Raising a lower bound with T1 and T2 operators, a few at a time: one N–O σ bond and one O–H σ bond of hydroxylamine with its N–O–H5 angle at 75°

Hydroxylamine (H₃NO, SMILES NO), with its N–O–H5 angle set to 75°. Bond lengths in Å: N–O 1.43; O–H5 0.97. We keep 4 electrons in 4 atom-centred combinations of RHF/def2-SVP orbitals, and freeze the other 14. They are 1 = sp(O→H5), 2 = s(H5), 3 = sp(N→O), 4 = sp(O→N).

Let a_p and b_p remove an up and a down electron from orbital p, and E_pq = a_p†a_q + b_p†b_q. Then H = Σ h_pq E_pq + ½ Σ (pq|rs) (E_pq E_rs − δ_qr E_ps) is defined by these rounded integrals, with h_pq = h_qp and (pq|rs) = (qp|rs) = (rs|pq). Any others are set to zero. That can drop small repulsion integrals, apart from their mean field, which we add to h. With that and the rounding, this H is only a model of the active space. Energies are in millihartree.
h11 = −2708, h22 = −1750, h33 = −1887, h44 = −2623, h12 = −456, h13 = −105, h14 = −267, h23 = −100, h24 = −195, h34 = −431
(11|11) = 1023, (11|22) = 542, (11|33) = 409, (11|44) = 815, (22|22) = 790, (22|33) = 358, (22|44) = 449, (33|33) = 874, (33|44) = 511, (44|44) = 973
(12|12) = 21, (13|13) = 3, (14|14) = 76, (23|23) = 3, (24|24) = 6, (34|34) = 15
(11|12) = 7, (11|13) = 13, (11|14) = 47, (11|24) = 16, (11|34) = −11, (22|12) = 45, (22|13) = 10, (22|14) = 44, (22|23) = −2, (22|24) = 14, (22|34) = 9, (33|13) = 2, (33|14) = 35, (33|23) = −14, (33|24) = 18, (33|34) = 19, (44|12) = −14, (44|13) = 11, (44|14) = 56, (44|24) = 16, (44|34) = 10
(12|14) = 10, (12|24) = 2, (12|34) = 4, (13|14) = −2, (14|23) = 2, (14|24) = 2, (14|34) = 8, (24|34) = 2

E₀ is the lowest energy of this finite-basis H for 4 electrons with total spin 0. ⟨H⟩ is linear in the moments γ_pq = ⟨E_pq⟩ and Γ(pq|rs) = ⟨E_pq E_rs⟩ − δ_qr γ_ps, the spin-free one- and two-electron reduced density matrices (RDMs). As H is real, we can take the state to be real, with γ_pq = γ_qp and Γ(pq|rs) = Γ(rs|pq) = Γ(qp|sr). Minimizing ⟨H⟩ over all values of the moments that meet a chosen set of necessary conditions is a semidefinite program, and gives a lower bound (the variational 2-RDM method, or bootstrap).

Our operators are the excitations E_pq, the triplet excitations M_pq = √6 b_p†a_q, the singlet pairs S_pq = b_q a_p + b_p a_q, the triplet pairs T_pq = √6 a_q a_p, the hole pairs S† and T†, and c_p = √2 a_p and c†. The square roots only clear fractions. Averaging a state over all directions of its spin leaves γ and Γ unchanged, so we always do so, for trial states too. Then γ and Γ determine the averages of our operators' products, through ⟨a_p†a_q⟩ = γ_pq/2, ⟨a_p†b_r†b_s a_q⟩ = [2Γ(pq|rs) + Γ(ps|rq)]/6 and ⟨a_p†a_r†a_s a_q⟩ = [Γ(pq|rs) − Γ(ps|rq)]/6, and the same with a and b exchanged.

The N-representability conditions that we impose are:
- Sum rules, two for the number of electrons and one for the total spin: Σ γ_pp = 4, Σ_r Γ(pq|rr) = 3γ_pq and Σ_r Γ(pr|rq) = 0.
- The square O†O has ⟨O†O⟩ ≥ 0 for every real combination O of the operators in a chosen basis, so that their moment matrix ⟨A†B⟩ is positive semidefinite. It has a block for each type of operator, and the constant 1 counts as type E. Complete blocks give the P (S, T), Q (S†, T†) and G (E, M) conditions.

For a cubic operator O, the three-body terms cancel in the anticommutator {O†, O} = O†O + OO†, which we take as its square. So ⟨{O†, O}⟩ ≥ 0 is one more condition on the same moments (Erdahl). Cubic operators in the basis get blocks of their own, with entries ⟨{A†, B}⟩. The blocks Ec and Ma hold the products E_pq c_r (spin 1/2) and M_pq a_r (spin 3/2), and if complete they give the T2 condition. Sc and Ta hold S_pq c_r (spin 1/2) and T_pq a_r (spin 3/2), and give T1. Not all are independent, as S_pq c_r + S_qr c_p + S_rp c_q = 0. As in the T2′ condition, block Ec can also take linear operators L′ and L″, through ⟨(O + L′)†(O + L′) + (O + L″)(O + L″)†⟩ ≥ 0.

This H is small enough to diagonalize, so we do that first. To make a trial state, we take the main kets of the exact lowest state, and optimize and round their amplitudes. This trial state, which we don't normalize, gives an upper bound. In its kets, pq creates the singlet pair a_p†b_q† + a_q†b_p†, and pp creates a_p†b_p†.
ψ = 500|11 34⟩ + 416|11 44⟩ + 376|12 34⟩ + 373|11 33⟩ + 345|12 44⟩ + 234|12 33⟩ + 189|22 44⟩ + 175|22 34⟩ + 95|22 33⟩ + 63|11 23⟩ + 55|11 24⟩ − 45|13 22⟩ − 44|14 22⟩ − 42|13 44⟩ − 24|23 44⟩ + 23|14 23⟩ − 19|33 44⟩ + 8|14 33⟩
Its energy is U ≈ −7398.479, and its correlation energy, counted from the determinant of its most occupied natural orbitals, is 47. The orbitals hold 1.39, 0.62, 0.89 and 1.10 electrons. By the gap we mean U minus the lower bound, and by a gain or loss a rise or fall of the lower bound. We also use E₀ to judge our progress and decide when to stop.

We start with every linear and quadratic operator in the basis. The bound is then −7399.762.

At each step we look for single operators or small groups that would rule out the current minimizer, and shortlist them, mainly by cheap estimates that use ψ. We try each candidate by solving again, and keep the one that raises the bound most per operator. Those that we show or work through are picked afterwards: the winner, and a sample that favours large gains and violations. Choices are made before rounding, and ties or very near ties are broken arbitrarily. Gains, losses and computed bounds follow from the rounded gaps, so a very small gain or loss shows as zero. Moments, matrix entries, weights and other diagnostics are each rounded from unrounded values, so they can disagree in the last digits, or show as zero when small. Numbers are computed in floating point unless they are called proved. Proved bounds are rounded outwards, and the windows between them come from the printed numbers, as do percentages. By the minimizer we mean the optimal moments, taken near their analytic centre if they aren't unique.

The dual solution is a certificate: it writes ⟨H⟩ as the bound plus nonnegative terms, such as weighted squares. A term's slack is its value in ψ, so the slacks add up to the gap and show where the bound, or ψ, falls short. In a tight certificate, an operator's square can therefore have a large weight only if the operator nearly annihilates ψ. A certificate's split into squares isn't unique, so squares that we quote in different places can come from different splits.

Step 1. The gap is 1.283. We try 12 candidates, and show 4.
Slack in each block or other part of the certificate, leaving out any that rounds to zero: E 0.84, M 0.27, S 0.05, S† 0.08, T 0.02, T† 0.02.
Gains from some candidates: M11a3, M12a3, M21a3 and M22a4 → 0.230; M11a4, M12a4, M21a4 and M41a2 → 0.005; S12c3, S23c1, S33c1 and S44c3 → 0.030; S22c1, S33c1, S34c2 and S44c1 → 0.006.
A larger group can help where its members can't. So when progress is slow, we may also add many of a block's operators at once, and repeatedly drop those that the certificate needs least. Of the groups along the way that are small enough for one step (never over 14) and keep over 15% of the gain that the pruning starts with, we take the one that gains most per operator. Blocks that are hardly violated or lack fewer than four operators are left out. A dash means that the operators added gain too little to be worth pruning, or that pruning left no such group. In block Ec the pruning starts from only 64 of the missing operators.
block | lowest eigenvalue if complete | missing operators | gain from all | group left by pruning | its gain | per operator
Ec | −0.011 | 72 | 1.266 | – | – | –
Ma | −0.010 | 24 | 1.142 | M11a3, M12a3, M12a4, M21a3, M21a4, M31a4, M41a2, M42a3, M43a4 | 0.744 | 0.083
Sc | −0.013 | 24 | 1.142 | S11c3, S13c4, S14c2, S14c3, S22c1, S22c3, S22c4, S23c4, S24c3, S33c1, S33c2, S33c4, S44c2 | 1.023 | 0.079
We keep M11a3, M12a3, M12a4, M21a3, M21a4, M31a4, M41a2, M42a3 and M43a4.

Step 2. The gap is 0.539. We try 17 candidates.
Terms with most slack, taking at most one from each block: the square of E33 + 0.6 E43 + 0.58 E22 − 1.1 + … with weight 297 has 0.18; the square of M43a4 − 0.51 M21a3 + 0.4 M41a2 − 0.3 M12a3 + … with weight 94 has 0.05.
As a check, we then solve for each operator not yet in block Ma, with these gains: M11a2 → 0.024; M11a4 → 0.127; M13a4 → 0.068; M21a2 → 0.055; M22a3 → 0.000; M22a4 → 0.102; M23a4 → 0.047; M31a2 → 0.016; M31a3 → 0.014; M32a3 → 0.056; M32a4 → 0.022; M33a4 → 0.056; M41a3 → 0.039; M41a4 → 0.024; M42a4 → 0.057.
The best of these is also the best of our candidates. We keep M11a4, which takes two electrons from sp(O→H5) and sp(O→N) and puts one into sp(O→H5).

If a square averages to −v at the minimizer, forcing it up to zero should raise the bound by about kv²/2, where k is its stiffness. A new operator often gains more than that, since it allows other squares too. One extra solve gives the stiffness of every square: 1/k = gᵀ(∇²Φ)⁻¹g, where g is the gradient of that average with respect to the independent moments, and Φ = −μ Σ log det is the interior-point solver's barrier, summed over the blocks and scalar inequalities, at the central path's point with μ = gap/200.

Step 3. The gap is 0.412. We try 18 candidates, and show 6.
Slack by part: E 0.237, M 0.024, S 0.023, S† 0.052, T 0.018, T† 0.018, Ma 0.040.
add | lowest eigenvector of the enlarged matrix | eigenvalue −v | eigenvector's square in ψ | k | kv²/2 | gain
M13a4 | 0.7 M13a4 − 0.5 M43a4 − 0.3 M21a3 − 0.3 M11a4 + … | −0.0017 | 0.00009 | 21000 | 0.030 | 0.041
M31a2 | 0.7 M31a2 − 0.5 M21a3 − 0.4 M12a3 − 0.3 M11a3 + … | −0.0010 | 0.00008 | 4000 | 0.002 | 0.006
M32a3 | 0.9 M43a4 − 0.3 M41a2 + 0.2 M21a4 − 0.1 M32a3 + … | −0.00074 | 0.00013 | 150000 | 0.041 | 0.038
M32a3, M32a4, M41a3 | 0.6 M41a3 + 0.4 M21a3 + 0.3 M32a3 + 0.3 M31a4 + … | −0.0019 | 0.00002 | 22000 | 0.040 | 0.173
M32a4 | 0.7 M21a3 + 0.4 M12a3 + 0.4 M11a3 − 0.1 M32a4 + … | −0.00024 | 0.000041 | 180000 | 0.005 | 0.014
M41a3 | 0.9 M43a4 + 0.2 M11a3 + 0.2 M41a3 + 0.2 M21a3 + … | −0.00080 | 0.00026 | 60000 | 0.019 | 0.034
We keep M32a3, M32a4 and M41a3. To see why M41a3 and M32a3 go together, note that (M41a3)†|12 44⟩ = −(M32a3)†|11 34⟩. These kets have amplitudes 345 and 500 in ψ, so they cancel in the adjoint of M41a3 + 0.69 M32a3. Its square averages to 0.12 in ψ, against 1.2 for M41a3 alone. The new certificate has M32a3 in the square of M41a3 + 0.61 M32a3 + 0.53 M31a4 − 0.45 M43a4 + …, with weight 51.

Step 4. The gap is 0.239. We try 16 candidates, and show 6.
Slack by part: E 0.134, M 0.021, S 0.030, S† 0.028, T 0.003, T† 0.003, Ma 0.020.
add | eigenvector | −v | in ψ | k | kv²/2 | gain
M11a2 | 0.7 M11a2 + 0.4 M21a3 + 0.3 M11a3 + 0.2 M11a4 + … | −0.00038 | 0.000017 | 34000 | 0.002 | 0.003
M22a4, M23a4, M31a3 | 0.6 M23a4 + 0.5 M32a4 − 0.3 M22a4 − 0.3 M31a3 + … | −0.0022 | 0.00002 | 20000 | 0.048 | 0.076
M23a4 | 0.8 M23a4 − 0.4 M41a3 − 0.2 M31a4 + 0.2 M41a2 + … | −0.0011 | 0.00008 | 27000 | 0.016 | 0.035
M31a2 | 0.9 M31a2 − 0.2 M12a4 − 0.1 M32a4 + 0.1 M41a2 + … | −0.00079 | 0.000045 | 62000 | 0.019 | 0.023
M31a3 | 0.6 M32a4 − 0.4 M41a2 − 0.3 M31a3 + 0.3 M12a4 + … | −0.0012 | 0.00001 | 44000 | 0.032 | 0.035
M41a4 | 0.6 M32a4 − 0.4 M41a2 + 0.3 M42a3 + 0.3 M41a4 + … | −0.0012 | 0.00001 | 35000 | 0.025 | 0.030
We keep M23a4, which takes two electrons from sp(N→O) and sp(O→N) and puts one into s(H5). The new certificate has M23a4 in the square of M41a2 + 0.41 M23a4 + 0.13 M43a4 + 0.06 M21a4 + …, with weight 160, and its cross terms with M23a4 supply 7.9 of the coefficient 22 of Γ(13|44) in ⟨H⟩.

Step 5. The gap is 0.204. We try 11 candidates, and show 6.
add | eigenvector | −v | in ψ | k | kv²/2 | gain
M13a4, M41a4 | 0.6 M13a4 + 0.4 M32a4 + 0.4 M23a4 + 0.3 M41a3 + … | −0.0015 | 0.00002 | 23000 | 0.026 | 0.048
M21a2 | 0.7 M21a2 − 0.4 M21a3 − 0.3 M11a3 − 0.3 M12a3 + … | −0.00064 | 0.000032 | 32000 | 0.007 | 0.015
M31a3 | 0.5 M32a4 + 0.5 M23a4 − 0.4 M31a3 − 0.3 M11a3 + … | −0.0011 | 0.00002 | 28000 | 0.017 | 0.029
M33a4 | 0.7 M33a4 + 0.4 M23a4 − 0.3 M41a3 + 0.3 M43a4 + … | −0.00050 | 0.000032 | 97000 | 0.012 | 0.018
M41a4 | 0.6 M23a4 + 0.6 M32a4 + 0.3 M41a4 + 0.2 M42a3 + … | −0.0010 | 0.00001 | 22000 | 0.011 | 0.030
M42a4 | 0.5 M42a4 + 0.4 M41a2 + 0.4 M32a3 − 0.3 M41a3 + … | −0.00027 | 0.000004 | 100000 | 0.004 | 0.008
We keep M41a4, which takes two electrons from sp(O→H5) and sp(O→N) and puts one into sp(O→N). Note that M32a4|12 44⟩ = −M41a4|11 34⟩. These kets have amplitudes 345 and 500 in ψ, so they cancel in M32a4 + 0.69 M41a4. Its square averages to 0.11 in ψ, against 1.2 for M32a4 alone. The new certificate has M41a4 in the square of M32a4 − 0.52 M21a3 + 0.52 M41a4 + 0.44 M41a3 + 0.39 M31a4 + …, with weight 37, and its cross terms with M41a4 supply −13 of the coefficient −22 of Γ(11|34) in ⟨H⟩.

Step 6. The gap is 0.174. We try 8 candidates.
Slack by part: E 0.109, M 0.014, S 0.019, S† 0.023, Ma 0.009.
As a check, we then solve for each operator not yet in block Ma, with these gains: M11a2 → 0.003; M13a4 → 0.018; M21a2 → 0.014; M22a3 → 0.000; M22a4 → 0.012; M31a2 → 0.012; M31a3 → 0.014; M33a4 → 0.012; M42a4 → 0.003.
The best of these is also the best of our candidates. We keep M13a4, which takes two electrons from sp(N→O) and sp(O→N) and puts one into sp(O→H5). The new certificate has M13a4 in the square of M13a4 + 0.82 M41a2 + 0.48 M23a4 − 0.21 M43a4 + …, with weight 88, and its cross terms with M13a4 supply −110 of the coefficient −534 of γ14 in ⟨H⟩.

Step 7. The gap is 0.156. We try 9 candidates.
Terms with most slack: the square of E22 + 0.93 E33 + 0.58 E12 − 1.86 + … with weight 273 has 0.105.
add | eigenvector | −v | in ψ | k | kv²/2 | gain
M11a2 | 0.8 M11a2 + 0.4 M32a4 + 0.2 M41a4 + 0.2 M31a4 + … | −0.000082 | 0.0000073 | 60000 | <0.001 | 0.008
M21a2 | 0.9 M21a2 − 0.3 M21a3 − 0.2 M12a3 − 0.2 M11a3 + … | −0.000082 | 0.000020 | 420000 | 0.001 | 0.005
M21a2, M31a3 | 0.7 M21a2 − 0.4 M31a3 − 0.3 M21a3 − 0.3 M41a4 + … | −0.00013 | 0.000032 | 290000 | 0.002 | 0.005
M22a4 | 0.7 M22a4 + 0.5 M11a4 − 0.3 M23a4 − 0.3 M43a4 + … | −0.000070 | 0.0000030 | 370000 | 0.001 | 0.006
M22a4, M33a4 | 0.7 M33a4 − 0.5 M22a4 + 0.3 M23a4 − 0.2 M11a4 + … | −0.00015 | 0.000003 | 140000 | 0.002 | 0.006
M31a2 | 0.8 M41a2 − 0.4 M31a2 + 0.2 M23a4 − 0.2 M12a4 + … | −0.000014 | 0.000010 | 3500000 | <0.001 | 0.001
M31a3 | 0.7 M31a3 + 0.5 M41a4 + 0.3 M21a3 − 0.2 M32a4 + … | −0.000058 | 0.000014 | 760000 | 0.001 | 0.005
M33a4 | 0.8 M33a4 + 0.3 M23a4 + 0.2 M43a4 + 0.2 M32a4 + … | −0.00010 | 0.000003 | 220000 | 0.001 | 0.006
M42a4 | 0.6 M42a4 + 0.4 M32a3 + 0.4 M32a4 + 0.2 M42a3 + … | −0.000063 | 0.0000087 | 91000 | <0.001 | 0.008
We keep M11a2, which takes two electrons from sp(O→H5) and s(H5) and puts one into sp(O→H5). Note that M11a2|14 22⟩ = −M11a3|12 34⟩. These kets have amplitudes −44 and 376 in ψ, so they cancel in M11a2 − 0.12 M11a3. Its square averages to 0.0075 in ψ, against 0.023 for M11a2 alone. The new certificate has M11a2 in the square of M11a2 − 0.33 M43a4 − 0.14 M32a3 − 0.13 M11a3 + …, with weight 205.

Step 8. The gap is 0.148. We try 5 candidates.
add | eigenvector | −v | in ψ | k | kv²/2 | gain
M21a2 | 0.8 M21a2 − 0.4 M41a3 − 0.2 M31a4 − 0.2 M21a3 + … | −0.00013 | 0.000013 | 530000 | 0.004 | 0.004
M22a4 | 0.6 M22a4 + 0.5 M11a4 − 0.3 M43a4 − 0.3 M13a4 + … | −0.000067 | 0.0000057 | 460000 | 0.001 | 0.003
M31a2 | 0.5 M31a2 − 0.5 M11a2 − 0.4 M41a2 − 0.3 M41a3 + … | −0.000039 | 0.000017 | 1200000 | 0.001 | 0.002
M31a3 | 0.6 M31a3 + 0.5 M41a4 + 0.4 M41a3 + 0.2 M31a4 + … | −0.000089 | 0.0000070 | 1200000 | 0.005 | 0.004
M33a4 | 0.8 M33a4 + 0.3 M43a4 + 0.3 M13a4 + 0.3 M23a4 + … | −0.000090 | 0.0000051 | 260000 | 0.001 | 0.003
We keep M21a2, which takes two electrons from sp(O→H5) and s(H5) and puts one into s(H5). The new certificate has M21a2 in the square of M21a2 + 0.51 M13a4 − 0.44 M11a2 + 0.27 M11a4 + …, with weight 78, and its cross terms with M21a2 supply −208 of the coefficient −912 of γ12 in ⟨H⟩.

At step 8 we also tried adding many operators at once and pruning them, but got no better small group. With 18 operators added, the bound is −7398.623 and the gap is 0.144. We stop here, after trying two more steps and undoing them, because they gain little per operator. The first one's best candidate, M22a4, would gain only 0.002. Adding many operators at once and pruning them gives no better small group.

To judge what completing one block would gain, we can add up kv²/2 over the negative eigenvectors that it would have at the last minimizer:
block | lowest eigenvalue | Σ kv²/2 | gain
Ec | −0.0014 | 0.069 | 0.128
Ma | −0.000034 | 0.001 | 0.003
Sc | −0.000042 | 0.001 | 0.003
Ta | 0 | 0 | 0.000
Completing every cubic block would leave a gap of 0.016.

The sum-of-squares certificate for the conditions that we chose, rounded to rational numbers and verified in exact arithmetic, proves E₀ ≥ −7398.623. These are some of its main squares:
weight | operator | slack
115 | M11a2 − 0.46 M43a4 + 0.42 M23a4 − 0.3 M21a2 + … | 0.002
83 | M43a4 + 0.27 M32a4 − 0.26 M21a3 − 0.2 M32a3 + … | 0.002
68 | M21a2 + 0.7 M13a4 − 0.34 M41a3 + 0.29 M12a4 + … | 0.002
59 | M23a4 − 0.67 M13a4 − 0.27 M41a2 − 0.21 M31a4 + … | 0.002
30 | M41a3 − 0.93 M32a4 − 0.82 M12a4 + 0.79 M11a3 + … | 0.002
14 | M41a2 + 0.45 M32a4 − 0.4 M21a3 − 0.33 M12a3 + … | 0.0004
Note that (M11a3)†|12 44⟩ = (M12a4)†|11 34⟩. These kets have amplitudes 345 and 500 in ψ, so they cancel in the adjoint of M11a3 − 0.69 M12a4. Its square averages to 0.24 in ψ, against 1.4 for M11a3 alone.

With the trial state, we have proved −7398.623 ≤ E₀ ≤ −7398.478, a window of 0.145, or 0.31% of ψ's correlation energy. Our earlier diagonalization gave E₀ ≈ −7398.495, so the lower bound is off by 0.128 and the upper by 0.017.